A quantum dot of 16 unit cubes in three layers

Layer 1:
· A · ·
B C D E
F G H ·
· I · ·

Layer 2:
· · · ·
· J K ·
L M N ·
· · · ·

Layer 3:
· · · ·
· · · ·
O P · ·
· · · ·

Layers are stacked along z, with x to the right and y up the page. Bound the lowest eigenvalue λ of the continuum −∇² in the union of A to P, with ψ = 0 on its surface. Which shared faces matter most to the lower bound?

Bounds are rounded outwards (lower ones down, upper ones up). Gaps and losses come from the printed bounds.

Enlarging the dot lowers λ, so the enclosing 4×4×3 box gives λ ≥ π²(1/16 + 1/16 + 1/9) ≥ 2.330. The ball of the same volume 16, with a radius just under 1.5632, lies lower too (Faber–Krahn), so λ ≥ π²/1.5632² ≥ 4.038. Along a wall-to-wall chord of length ℓ, the kinetic energy is at least π²/ℓ² per unit probability. Summed over the axis-parallel chords through a point, 1/ℓ² is 1/16 + 1/9 + 1/9 = 41/144 in G; 1/16 + 1/16 + 1/4 = 3/8 in C; 1/9 + 1/9 + 1/4 = 17/36 in F and M; 1/16 + 1/4 + 1/4 = 9/16 in D; 1/9 + 1/4 + 1/4 = 11/18 in H and N; 1/4 + 1/4 + 1/4 = 3/4 in J and K; and no less in A, B, E, I, L, O and P. So λ ≥ 41π²/144 ≥ 2.810.

A plane section, which costs at least its own lowest level (certified separately), can replace two of the chords. Each cube then pays for its section and for the chord normal to it.

normal | sections and their lower bounds | a cheapest cube | λ ≥
x | ACGIJMP 4.30; DHKN 4.93; BFLO 9.35; E 19.73 | C: 4.30 + π²/16 | 4.91
y | FGHLMNOP 2.72; BCDEJK 4.48; A, I 19.73 | G: 2.72 + π²/16 | 3.33
z | ABCDEFGHI 2.97; JKLMN 4.69; OP 12.33 | F: 2.97 + π²/9 | 4.06

The inscribed 2×2×2 box CDGHJKMN gives λ ≤ 3π²/4 ≤ 7.403. A better trial state mixes the normalized ground states of three boxes, each extended by zero: u₁ on CDGHJKMN (2×2×2, level 7.403), u₂ on BCDFGH (3×2×1, level 13.44) and u₃ on FGLMOP (2×1×3, level 13.44). Where they overlap, (∫uᵢuⱼ, ∫∇uᵢ·∇uⱼ) is (0.486, 2.94) for u₁u₂; (0.154, 0.170) for u₁u₃; (0.174, 0.812) for u₂u₃. These are rounded to the safe side, and ψ = 10u₁ + u₂ + 2u₃ has ∫ψ² ≥ 121.576 and ∫|∇ψ|² ≤ 876.348, so λ ≤ 7.209.

Hersch's method gives each shared face its own number p, and adds p∫ψ² over that face to the energy on one side and −p∫ψ² on the other, which changes nothing in total. Each cube then separates into intervals with these Robin coefficients at their ends (∞ at walls), and λ is at least the lowest cube's level. The table gives each interval's two coefficients and its ground state, with rounded constants and coordinates measured within the cube, and adds up the exact levels, each rounded down.

cube | x ends: ground state | y | z | level ≥
A | (∞, ∞): sin(πx) | (−3.6, ∞): sinh(3.59(1−y)) | (∞, ∞): sin(πz) | 9.86 − 12.93 + 9.86 = 6.79
B | (∞, −2.1): sinh(2.03x) | (−0.8, ∞): sin(0.759(1−y)) | (∞, ∞): sin(πz) | −4.12 + 0.57 + 9.86 = 6.31
C | (2.1, 0.4): sin(1.31x + 0.56) | (−0.1, 3.6): sin(1.17(1−y) + 0.31) | (∞, 0.3): sin(1.74z) | 1.71 + 1.37 + 3.03 = 6.11
D | (−0.4, 3.6): sin(0.909(1−x) + 0.25) | (0.1, ∞): sin(1.63(1−y)) | (∞, 0.1): sin(1.63z) | 0.82 + 2.66 + 2.66 = 6.14
E | (−3.6, ∞): sinh(3.59(1−x)) | (∞, ∞): sin(πy) | (∞, ∞): sin(πz) | −12.93 + 9.86 + 9.86 = 6.79
F | (∞, −1.4): sinh(1.14x) | (∞, 0.8): sin(1.96y) | (∞, 0.8): sin(1.96z) | −1.31 + 3.83 + 3.83 = 6.35
G | (1.4, 0.4): cos(1.19x − 0.87) | (3.6, 0.1): sin(1.30y + 0.35) | (∞, 0.3): sin(1.74z) | 1.41 + 1.69 + 3.03 = 6.13
H | (−0.4, ∞): sin(1.26(1−x)) | (∞, −0.1): sin(1.50y) | (∞, 0): sin(πz/2) | 1.59 + 2.26 + 2.46 = 6.31
I | (∞, ∞): sin(πx) | (∞, −3.6): sinh(3.59y) | (∞, ∞): sin(πz) | 9.86 − 12.93 + 9.86 = 6.79
J | (∞, 0.4): sin(1.79x) | (−0.6, ∞): sin(1.05(1−y)) | (−0.3, ∞): sin(1.35(1−z)) | 3.20 + 1.10 + 1.82 = 6.12
K | (−0.4, ∞): sin(1.26(1−x)) | (0, ∞): cos(πy/2) | (−0.1, ∞): sin(1.50(1−z)) | 1.59 + 2.46 + 2.26 = 6.31
L | (∞, −1.9): sinh(1.80x) | (∞, ∞): sin(πy) | (−0.8, 1.4): sinh(0.660(1−z) + 0.51) | −3.24 + 9.86 − 0.44 = 6.18
M | (1.9, 0.5): cos(1.32x − 0.96) | (∞, 0.6): sin(1.88y) | (−0.3, 2.9): sin(0.948(1−z) + 0.32) | 1.75 + 3.53 + 0.89 = 6.17
N | (−0.5, ∞): sin(1.17(1−x)) | (∞, 0): sin(πy/2) | (0, ∞): cos(πz/2) | 1.35 + 2.46 + 2.46 = 6.27
O | (∞, −1.7): sinh(1.55x) | (∞, ∞): sin(πy) | (−1.4, ∞): sinh(1.14(1−z)) | −2.42 + 9.86 − 1.31 = 6.13
P | (1.7, ∞): sin(2.22(1−x)) | (∞, ∞): sin(πy) | (−2.9, ∞): sinh(2.88(1−z)) | 4.94 + 9.86 − 8.31 = 6.49

Hence λ ≥ 6.11, set by C, which beats the planes' 4.91. Subdividing tightens this. Each row below uses the optimal p on its grid for the lower bound, and Rayleigh–Ritz with piecewise triquadratic functions for the upper one. Graded parts grow as 1:3:5 from both ends.

parts per side | numbers p | functions | lower | upper | gap/upper | time
1 | 23 | 49 | 6.20 | 6.80 | 8.8% | 10 ms
2 equal | 284 | 667 | 6.35 | 6.68 | 4.9% | 40 ms
4 equal | 2672 | 6679 | 6.48 | 6.65 | 2.6% | 0.5 s
4 graded | 2672 | 6679 | 6.52 | 6.64 | 1.8% | 0.5 s
6 graded | 9468 | 24179 | 6.571 | 6.624 | 0.80% | 5.6 s

The undivided cubes give 6.206 with optimal p. Here one face at a time is held at p = 0, a plain Neumann cut, and the others are re-optimized.

face | size of its best p | λ ≥ | loss
G–I | 3.68 | 5.859 | 0.347
A–C | 3.68 | 5.937 | 0.269
M–P | 2.95 | 5.950 | 0.256
L–M | 1.91 | 5.973 | 0.233
B–C | 2.10 | 5.994 | 0.212
F–G | 1.45 | 6.034 | 0.172
D–E | 3.68 | 6.074 | 0.132
J–M | 0.55 | 6.110 | 0.096
M–N | 0.51 | 6.156 | 0.050
C–J | 0.36 | 6.169 | 0.037
G–H | 0.43 | 6.171 | 0.035
J–K | 0.45 | 6.171 | 0.035
C–D | 0.44 | 6.173 | 0.033
G–M | 0.26 | 6.181 | 0.025

No other face costs more than the last row.